Weighted clusters for the spin-1/2 XY model on a 3/8-depleted simple cubic lattice, J = (0.4, 1, 1), Δ = 0

Spins 1/2 sit on an infinite simple cubic lattice with 3/8 of its sites removed. Its 3D cell has five sites (A, B1, B2, C, D), and B1(−1,0,0) is B1 shifted by (−1,0,0) cells. Each cell's ten bonds form three symmetry classes:
class 1, J₁ = 0.4: A–B1, A–B1(−1,0,0), A–B2, A–B2(−1,0,0) (making one-dimensional strands)
class 2, J₂ = 1: B1–C, B1–C(−1,0,0), B2–C(0,0,−1), B2–C(−1,0,−1) (making one-dimensional strands)
class 3, J₃ = 1: A–D, A–D(0,1,0) (making chains)
H = Σ J (SˣᵢSˣⱼ + SʸᵢSʸⱼ + Δ SᶻᵢSᶻⱼ) counts each bond once, with Δ = 0 and ħ = 1. Bound the ground-state energy per site, e.

Bounds are rounded outwards (lower ones down, upper ones up). Unless stated otherwise, gaps and percentages come from the printed numbers.

Let t₁, t₂, t₃ be the means of ⟨SˣSˣ + SʸSʸ⟩ over each class and z₁, z₂, z₃ those of ⟨SᶻSᶻ⟩ over each class. Then e = 0.32 t₁ + 0.8 t₂ + 0.4 t₃. One bond splits by its total Sᶻ, with levels −0.2, 0.2, 0 in class 1; −0.5, 0.5, 0 in classes 2 and 3. Term by term, e ≥ −(4/5) × 0.2 − (6/5) × 0.5 = −0.7600.

Any state bounds e from above. These repeat a unit along the given cell vectors, perhaps with commuting or disjoint gates on top, so that interval arithmetic can evaluate them on the infinite lattice.
optimized unit | repeated by | e ≤
five unentangled spins | (1,0,0) (0,1,0) (0,0,1) | −0.38 + 10⁻⁶
five spins with 10 commuting gates exp(−iθSᶻSᶻ), one a bond, in local axes | (1,0,0) (0,1,0) (0,0,1) | −0.4161
one 12-site and one 8-site cluster | (2,1,−1) (1,0,1) (1,−1,0) | −0.4122
one 16-site and one 4-site cluster joined by three 4-site and one 3-site gate | (2,1,0) (2,−1,0) (0,0,1) | −0.4179

For Anderson's cluster bound, spread one cell's total couplings, 1.6 for t₁, 4 for t₂, 2 for t₃, 0 for z₁, 0 for z₂ and 0 for z₃, over the matching terms in a cluster, to make an operator W. Averaged over its symmetry copies, ⟨W⟩ = 5e in the ground state, so e ≥ λ/5 for its lowest eigenvalue λ. The weights can be tuned, and other terms added with weights that cancel over equivalent places, since neither changes that average. These are five of 38 clusters tried with tuned weights, each the best trade-off of bound and simplicity in its size range, except IV, picked as a weaker contrast:
I, a square with four of its ten neighbours: A, B1, C(−1,0,0), B1(−1,0,0), D, D(0,1,0), B2(0,0,1), B2(−1,0,1)
II, a square with six of its ten neighbours: A, B1, C(−1,0,0), B1(−1,0,0), B2(0,0,1), B2(−1,0,1), C, C(−2,0,0), D, D(0,1,0)
III, a square with eight of its ten neighbours: A, B1, C(−1,0,0), B1(−1,0,0), B2(0,0,1), B2(−1,0,1), C, C(−2,0,0), D, D(0,1,0), B2, B2(−1,0,0)
IV, a class-1 square with eight of its twelve neighbours: A, B1, A(1,0,0), B2, D, D(1,0,0), D(0,1,0), D(1,1,0), C, C(−1,0,0), C(0,0,−1), C(−1,0,−1)
V, a square with its ten neighbours: A, B1, C(−1,0,0), B1(−1,0,0), A(1,0,0), A(−1,0,0), B2, B2(−1,0,0), B2(0,0,1), B2(−1,0,1), C, C(−2,0,0), D, D(0,1,0)

The table has certified lower bounds on e, with the number of free weights in brackets. The gap is from a row's best bound to the best trial state's energy, relative to that energy's magnitude, 0.4179.
cluster | sites | bonds by class | equal weights | tuned weights | added pair terms | added four-site terms | gap | seconds
I | 8 | 2+4+2 | −0.4588 | −0.4573 (2) | −0.4572 (4) | −0.4572 (15) | 9.4% | 0.6
II | 10 | 2+8+2 | −0.4590 | −0.4482 (6) | −0.4478 (10) | not run | 7.2% | 1
III | 12 | 4+8+2 | −0.4546 | −0.4425 (8) | −0.4411 (18) | not run | 5.6% | 3
IV | 12 | 4+4+4 | −0.4706 | none free | none free | not run | 13% | 0.4
V | 14 | 8+8+2 | −0.4641 | −0.4404 (12) | −0.4380 (30) | not run | 4.8% | 13
On V, tuned weights close 51% of the gap from −0.4641 and added pair terms 5.2%. The 10 sites of II beat the 12 of IV by 0.0228.

Number the sites of III from 1 to 12. Each row's terms share its weight evenly.
for | terms | equal weight | mean in a ground state of that W | tuned weight
t₁ | 1–2, 1–4 | 0.8 | −0.216 | 1.4
t₁ | 1–11, 1–12 | 0.8 | −0.266 | 0.2
t₂ | 2–3, 3–4 | 1 | −0.282 | 2.7
t₂ | 2–7, 4–8 | 1 | −0.316 | 0.6
t₂ | 3–5, 3–6 | 1 | −0.281 | 1
t₂ | 5–7, 6–8 | 1 | −0.356 | −0.3
t₃ | 1–9, 1–10 | 2 | −0.326 | 2
z₁ | 1–2, 1–4 | 0 | −0.017 | −0.6
z₁ | 1–11, 1–12 | 0 | −0.026 | 0.6
z₂ | 2–3, 3–4 | 0 | −0.056 | −1
z₂ | 2–7, 4–8 | 0 | −0.087 | 0.1
z₂ | 3–5, 3–6 | 0 | −0.060 | 0.4
z₂ | 5–7, 6–8 | 0 | −0.117 | 0.5
z₃ | 1–9, 1–10 | 0 | −0.080 | 0
Equal weights let t₂ be −0.356 on 5–7 but −0.281 on the equivalent 3–5. Tuning gives these two terms the weights −0.15 and 0.50, and both means become −0.294 in a mixture of the tuned W's lowest states. For total Sᶻ = 0, 1, 2, 3, 4, W's lowest levels are −2.2123, −2.2065, −2.1557, −2.0057, −1.6994, and no other sector goes below the least of them. With these rounded weights, interval Cholesky factorization proves W ≥ −2.2124, so e ≥ −0.4425.

That optimum still tells apart operators that the lattice makes equivalent. Added terms equalize the sets (a) and (b) in turn, each the best of up to four tried, using two of the ten further free weights.
set | added terms | mean just before its turn | weight
(a) | SˣSˣ + SʸSʸ on 3–11, 3–12 | −0.214 | 0.24
(a) | SˣSˣ + SʸSʸ on 7–11, 8–12 | −0.270 | −0.24
(b) | Sᶻ₃Sᶻ₁₁, Sᶻ₃Sᶻ₁₂ | −0.005 | −0.13
(b) | Sᶻ₇Sᶻ₁₁, Sᶻ₈Sᶻ₁₂ | 0.018 | 0.13
The 14 earlier weights are now 1.38, 0.22, 2.37, 0.57, 1.09, −0.03, 2, −0.49, 0.49, −0.6, 0.02, 0.39, 0.19, 0. With this rounding, W ≥ −2.2080, so e ≥ −0.4416, a gain of 0.0009. With unrounded weights, the two steps bring 59% and 41% of the gain. The table's −0.4411 comes from a separate certificate, with all 18 free weights tuned to seven decimals.

The best lower bound is the table's entry for V with added pair terms, whose certificate isn't printed. So −0.4380 ≤ e ≤ −0.4179, which is 0.0379 to 0.0580 below the unentangled state's −0.38. Quantum Monte Carlo on 960 sites at temperature 1/40 gives an uncertified −0.4219 ± 0.0001, 80% of the way from the lower bound to the upper.
uncertified mean | optimum of cluster V | best trial state | difference × coefficient in e
t₁ | −0.2306 | −0.2195 | 0.0036
t₂ | −0.2909 | −0.2843 | 0.0053
t₃ | −0.3287 | −0.3006 | 0.0112
z₁ | −0.0170 | −0.0042 | 0.0000
z₂ | −0.0541 | −0.0498 | 0.0000
z₃ | −0.0841 | −0.0645 | 0.0000
The last column adds up to 0.0201, which is cluster V's gap.

Retuning cluster III, without added terms, at other values of Δ gives these bounds, beside some of its uncertified means:
Δ | e ≥ | z₁ | z₂ | z₃
−0.6 | −0.3992 | −0.02 | −0.04 | −0.05
−0.4 | −0.4119 | −0.02 | −0.05 | −0.06
−0.2 | −0.4264 | −0.02 | −0.05 | −0.07
0.2 | −0.4601 | −0.02 | −0.06 | −0.09
0.4 | −0.4791 | −0.02 | −0.07 | −0.10
0.8 | −0.5228 | −0.03 | −0.08 | −0.11
Used as a trial state at another Δ, the original ground state has energy e + (0.32 z₁ + 0.8 z₂ + 0.4 z₃)(Δ), which can't be below that row's bound. Since e ≤ −0.4179, Δ = 0.8 gives 0.32 z₁ + 0.8 z₂ + 0.4 z₃ ≥ (−0.5228 + 0.4179)/0.8 ≥ −0.132 and Δ = −0.6 gives 0.32 z₁ + 0.8 z₂ + 0.4 z₃ ≤ (−0.3992 + 0.4179)/(−0.6) ≤ −0.031.